Casimir bounds for Mn₄Fe₂ as a singly bridged pair of triangles

Sites 1, 2, 5, 6 are Mn²⁺ (s = 5/2); sites 3, 4 are Fe³⁺ (s = 5/2). H = Σ J Sᵢ·Sⱼ over 7 bonds (model values, cm⁻¹):
J = 50 on 3–4
J = 10 on 2–3, 4–6
J = 4 on 1–2, 1–3, 4–5, 5–6
Bound E₀, the lowest of its 46,656 energies, by splitting H into solvable pieces.

Bounds are rounded outwards (lower ones down, upper ones up). Gaps, the slack and its shares come from the printed numbers.

If H is a sum of pieces, E₀ is at least the sum of their lowest eigenvalues. S(A) sums the spins on the sites A, so S(A)² = Σ s(s+1) + 2Σ Sᵢ·Sⱼ. Two such spins of sizes a and b, coupled to c (written a ⊗ b → c), have S(A)·S(B) = [c(c+1) − a(a+1) − b(b+1)]/2. Images are under (1 5)(2 6)(3 4).

Minimizing each bond, E₀ ≥ −4×4×(5/2)×(5/2 + 1) − 2×10×(5/2)×(5/2 + 1) − 50×(5/2)×(5/2 + 1) = −752.5. That would need S₃·S(1,2,4) = −3×8.75 = −26.25, below its minimum −21.25.

A star is a site with some of its neighbours. A linear program shares the couplings among stars:
  4 S₁·S(2,3) ≥ −4×(5/2)×(5 + 1) = −60; likewise S₅·S(4,6)
  10 S₃·S(2,4) ≥ −10×(5/2)×(5 + 1) = −150; likewise S₄·S(3,6)
  30 S₃·S₄ ≥ −30×(5/2)×(5/2 + 1) = −262.5
Pairs in several pieces get their full J: 30 + 2×10 = 50 on 3–4 (and pairs equivalent by symmetry). So E₀ ≥ −2×60 − 2×150 − 262.5 = −682.5. No weights do better: ⟨Sᵢ·Sⱼ⟩ = −8.75 on 1–2, 3–4, 5–6; −6.25 on 1–3, 2–3, 4–5, 4–6 obeys all such inequalities at this energy. But it makes S(1,2,3)² = 26.25 + 2×(−8.75 − 2×6.25) = −16.25, below its minimum 0.75.

Adding triangles:
  2 S(1,2,3)² ≥ 2×(1/2)×(3/2) = 1.5; likewise S(4,5,6)²
  6 S₃·S(2,4) ≥ −6×(5/2)×(5 + 1) = −90; likewise S₄·S(3,6)
  38 S₃·S₄ ≥ −38×(5/2)×(5/2 + 1) = −332.5
Pairs in several pieces get their full J: 6 + 4 = 10 on 2–3; 38 + 2×6 = 50 on 3–4 (and pairs equivalent by symmetry). Subtract the squares' s(s+1) terms, 12×8.75 = 105. So E₀ ≥ 2×1.5 − 2×90 − 332.5 − 105 = −614.5.

S(A)², S(B)² and S(A)·S(B) commute, so mixed pieces are solvable too, bonded or not:
  4 S₃·S(1,2,4) + S(1,2,4)² is least at 5/2 ⊗ 9/2 → 2: 4×(−13.75) + 24.75 = −30.25 [2 images]
  6 S₃·S(2,4) ≥ −6×(5/2)×(5 + 1) = −90; likewise S₄·S(3,6)
  −2 S₃·S(5,6) + S(5,6)² is least at 5/2 ⊗ 2 → 9/2: −2×5 + 6 = −4 [2 images]
  30 S₃·S₄ ≥ −30×(5/2)×(5/2 + 1) = −262.5
Pairs in several pieces get their full J: 2×2 = 4 on 1–2; 2 − 2 = 0 on 1–4, 2–4; 6 + 4 = 10 on 2–3; 30 + 2×6 + 2×4 = 50 on 3–4 (and pairs equivalent by symmetry). Subtract the squares' s(s+1) terms, 10×8.75 = 87.5. So E₀ ≥ −2×30.25 − 2×90 − 2×4 − 262.5 − 87.5 = −598.5.

Any state's mean energy bounds E₀ from above. A collinear state with 2, 4 down frustrates 1–3, 5–6 and gives −312.5 − 2×62.5 − 2×25 + 2×25 = −437.5. In a coupled state Sᵢ acts as gᵢS(A) (projection theorem), with g = 1 at first. Joining A to B adds the energy K times the product S(A)·S(B), where K = Σ J gᵢgⱼ over the bonds between them:
  Align S(2,4) to 5: g = 1/2.
  S(2,4) with S₃, 5 ⊗ 5/2 → 5/2: product (8.75 − 30 − 8.75)/2 = −15, K = 10×(1/2) + 50×(1/2) = 30, energy −450; g scales by (30 − 15)/8.75 = 12/7 and −5/7.
  S(2,3,4) with S₆, 5/2 ⊗ 5/2 → 1: product (2 − 8.75 − 8.75)/2 = −7.75, K = 10×(6/7) = 60/7, energy −465/7; g scales by 1/2 and 1/2.
  S(2,3,4,6) with S₅, 1 ⊗ 5/2 → 3/2: product (3.75 − 2 − 8.75)/2 = −3.5, K = 4×(3/7) + 4×(1/2) = 26/7, energy −13; g scales by (2 − 3.5)/3.75 = −2/5 and 7/5.
  S₁ with S(2…6), 5/2 ⊗ 3/2 → 4: product (20 − 8.75 − 3.75)/2 = 3.75, K = 4×(−6/35) + 4×(1/7) = −4/35, energy −3/7.
So E₀ ≤ −450 − 465/7 − 13 − 3/7 = −3709/7, with S = 4.

method | certified E₀ | relative gap to −553.87
7 bonds | ≥ −752.50 | 36%
+ 12 stars | ≥ −682.50 | 23%
+ 2 triangles | ≥ −614.50 | 11%
7 pieces as above | ≥ −598.50 | 8.1%
SDP, ⟨O†O⟩ ≥ 0 for O linear in the spins (9 moments, <0.1 s) | ≥ −626.51 | 13%
SDP, O quadratic (75 moments, <0.1 s) | ≥ −555.82 | 0.35%
collinear | ≤ −437.50 | 21%
coupled | ≤ −529.85 | 4.3%
diagonalization (blocks ≤ 609, 0.3 s) | −553.88 to −553.87 | 0

Uncertified ⟨Sᵢ·Sⱼ⟩, averaged over images, in the ground state (coupled state in brackets): −6.58 (−1.20) on 1–2, 3.00 (−0.48) on 1–3, −5.71 (−7.07) on 2–3, −8.22 (−7.50) on 3–4. The last split's slack, −553.87 + 598.5 = 44.63, divides among its pieces by how far their means in that state (from unrounded correlations) exceed their minima:
piece | mean | minimum | share with images
30 S₃·S₄ | −246.6 | −262.5 | 36%
6 S₃·S(2,4) | −83.6 | −90 | 29%
−2 S₃·S(5,6) + S(5,6)² | −0.04 | −4 | 18%
4 S₃·S(1,2,4) + S(1,2,4)² | −26.3 | −30.25 | 18%
Rounding makes the shares total 101%.

Diagonalization finds S = 0 for the ground state, not the coupled state's 4. It puts other total spins, led by 1, above −553.63, so at least 0.24 cm⁻¹ higher.